The saturation field of the spin-(2, ½, ½) Heisenberg diamond chain with bonds between its nodes

Each cell n ∈ ℤ has spins aₙ, bₙ and cₙ of lengths 2, ½ and ½ (ħ = 1), and

H = H₀ − h Sᶻ_total, with H₀ = Σₙ [aₙ·bₙ + aₙ·cₙ + bₙ·aₙ₊₁ + cₙ·aₙ₊₁ + 1.5 bₙ·cₙ + 0.5 aₙ·aₙ₊₁].

Bracket h_sat, the least h at which the polarized state is a ground state.

Upper bounds are rounded up, after adding a tiny safety margin.

The polarized state has ⟨H₀⟩ = 4 × 1 + 1.5 × 1/4 + 0.5 × 4 = 6.375 per cell. A magnon (one spin lowered by a step) of momentum k costs an eigenvalue of h + T, where the Hermitian matrix T has

T_aa = −4 + 2 cos k, T_bb = −4.75, T_cc = −4.75, T_ab = 1 + e^(−ik), T_ac = 1 + e^(−ik), T_bc = 0.75.

With u = cos k, det(h + T) = (h − 6)(h − 5.5)(h + 2u − 2). The largest root in h is the same at every k (a flat band). Below it a magnon lowers the energy, so h_sat ≥ h₁ = 6.

For each spin let ν = s − Sᶻ and β = S⁺/√(2s). Then, summing the quadratic form over sites, H = const + β†(h + T)β + V, with

V = Σₙ [ν(aₙ)ν(bₙ) + ν(aₙ)ν(cₙ) + ν(bₙ)ν(aₙ₊₁) + ν(cₙ)ν(aₙ₊₁) + 1.5 ν(bₙ)ν(cₙ) + 0.5 ν(aₙ)ν(aₙ₊₁) + (h − 4) ν(aₙ)(ν(aₙ) − 1)/4].

At h = 6, with |A|² = A†A, β†(h + T)β = Σₙ [(1/20) |2a⁺ₙ + 5b⁺ₙ + 3c⁺ₙ + 2a⁺ₙ₊₁|² + (1/20) |a⁺ₙ + 4c⁺ₙ + a⁺ₙ₊₁|²]. Every part is nonnegative at h₁, so h_sat = h₁ exactly.

For comparison, H is the sum of the translates of

K = a₁·b₁ + a₁·c₁ + b₁·a₂ + c₁·a₂ + (3/2) b₁·c₁ + (1/2) a₁·a₂ − h[(1/2) (aᶻ₁ + aᶻ₂) + bᶻ₁ + cᶻ₁],

whose polarized state lies below all its states with 1, 2, 3 and 4 magnons beyond h ≈ 6.00000, 5.500, 5.000 and 4.500 respectively (no larger number needs more than the highest of these), so h_sat ≤ 6.00001.

With coupling g on aₙ·aₙ₊₁, the cluster a₁…c₂ confirms each h₁ as h_sat to 0.00001:

g | h₁ | reached at
−0.5 | 6 | k = 0
0.25 | 6 | k = 0
0.75 | 8 | k = π
1 | 10 | k = π
1.5 | 14 | k = π
2 | 18 | k = π